A ±J spin glass on the diamond lattice, repeating every 24 sites

The infinite diamond lattice has sites (0,0,0), (1,1,1), repeated with periods (2,2,0), (2,0,2) and (0,2,2), with metric R² = x² + y² + z². Spins σ = ±1 have H = −Σ J σσ′, with bonds on the pairs at R² = 3. The couplings have periods (6,6,0), (4,0,4) and (0,4,4). A cell's sites are a (0,0,0), b (2,2,0), c (4,4,0), d (1,1,1), e (3,3,1), f (5,5,1), g (2,0,2), h (0,2,2), i (4,2,2), j (2,4,2), k (6,4,2), l (4,6,2), m (3,1,3), n (1,3,3), o (5,3,3), p (3,5,3), q (7,5,3), r (5,7,3), s (2,2,4), t (4,4,4), u (6,6,4), v (3,3,5), w (5,5,5), x (7,7,5). Two letters name a bond, which may cross into the next cell. Unless listed, J = 1.

Sample 1: J = −1 on ad, af, bd, cf, ei, gm, gq, gv, hn, iw, lr, lx, ot, qu, sx, ux.
Sample 2: J = −1 on ad, ei, ej, gm, jn, jp.
Sample 3: J = −1 on cf, fl, gv, hr, im, kq, ms.
Sample 4: J = −1 on cf, dh, fl, gm, hn, im, io, ko, kx, ms, ns, ot, qu.

Bound each sample's ground-state energy per cell, E₀, over all configurations of the infinite lattice.

Per cell, E = −S + 2W, where S is the sum of the strengths |J|, and W is that sum over the broken (positive) terms. A loop with a negative product of J is frustrated: it must break a bond. If such loops are weighted so that those through each term add to at most its strength, their total weight is at most W. Those tried here repeat no letter, and loops must close in the infinite lattice.

Sample 1 has S = 48. Its shortest candidates have 6 terms (adgqkf, adhrlf, adhvsm, afcrhn, aflxsm, amgvhn, amiwjn, bdgmie, becrlp, bejwto, boiwjp, bokxlp, cejplf, cejwuq, eimsnj, fkotpl, gmiwtv, gmsxuq, gqkxsv, hnjwtv, hnsxur, hrlxsv, imsvto, lptwur), and the best weights give W ≥ 29/5. Allowing up to 8, 10 terms (64, 324 candidates) gives 76/13, 6.
The certificate puts weight 1 on adhvsm, afcrhn, cejwuq, fkotpl, gmiwtv, bdgqkxsnjp. So E₀ ≥ −48 + 2·6 = −36.
Setting σ = −1 only on d, f, g, h, i, k, l, o, q, x, and reversing all spins with each step of (4,0,4), breaks am, gq, hr, im, jw, lp, so W = 6 and E₀ = −36. The shortest loops proved 97% of W. A ground state can break terms with spare strength only at zero density, and here these are be, bo, ei, io, lr, lx, ru, ux.

Sample 2 has S = 48. Its shortest candidates have 6 terms (adboim, adbpjn, adgqkf, adgvsn, adhrlf, adhvsm, afcqgm, amgvhn, amiwjn, beiwtp, bejwto, boiwjp, ceiokf, ceiwur, cejwuq, dgmsnh, eimsnj, eiotpj, gmiwtv, gmsxuq, hnjwtv, jplxuw), and the best weights give W ≥ 4.
The certificate puts weight 1 on adboim, beiwtp, dgmsnh, jplxuw. So E₀ ≥ −48 + 2·4 = −40.
Setting σ = +1 only on j breaks ad, ei, gm, jw, so W = 4 and E₀ = −40. Strength is spare on af, an, ce, cf, cq, cr, ej, fk, fl, gq, gv, hr, hv, jn, ko, kq, kx, lr, ot, qu, ru, sv, sx, tv.

Sample 3 has S = 48. Its shortest candidates have 6 terms (adboim, adgqkf, adgvsn, adhvsm, afcqgm, amgvhn, amiwjn, bdgmie, bdgvtp, becqko, ceiokf, cfkxur, cqkxlr, dgmsnh, dgqurh, fkotpl, gmsxuq, hnsxur, hrlxsv, kotwuq), and the best weights give W ≥ 5.
The certificate puts weight 1 on amiwjn, bdgvtp, cfkxur, hrlxsv, kotwuq. So E₀ ≥ −48 + 2·5 = −38.
Setting σ = +1 only on f, g, m, and reversing all spins with each step of (6,6,0), breaks am, dg, fk, kq, sx, so W = 5 and E₀ = −38. Strength is spare on ad, af, be, bo, ce, cq, dh, ei, ej, fl, gm, gq, hn, io, jp, lp, ms, ns.

Sample 4 has S = 48. Its shortest candidates have 6 terms (adgvsn, amiwjn, becqko, bejwto, boiwjp, ceiokf, cejwuq, cflxuq, cqkxlr, dgmsnh, eimsnj, fkotpl, gmsxuq, gqkxsv, hnjwtv, iokxuw, jnsvtp, kotwuq), and the best weights give W ≥ 5.
The certificate puts weight 1 on adgvsn, cqkxlr, fkotpl, gmsxuq, hnjwtv. So E₀ ≥ −48 + 2·5 = −38.
Setting σ = +1 only on f, h, k, m, o, q, s, and reversing all spins with each step of (6,6,0) or (4,0,4), breaks jw, ko, lx, ms, sv, so W = 5 and E₀ = −38. Strength is spare on af, am, bd, be, bo, bp, ce, cf, dh, ei, ej, hr, im, io, iw, jp, ru, uw.

All this took 0.7 s, with the cell's loops already listed.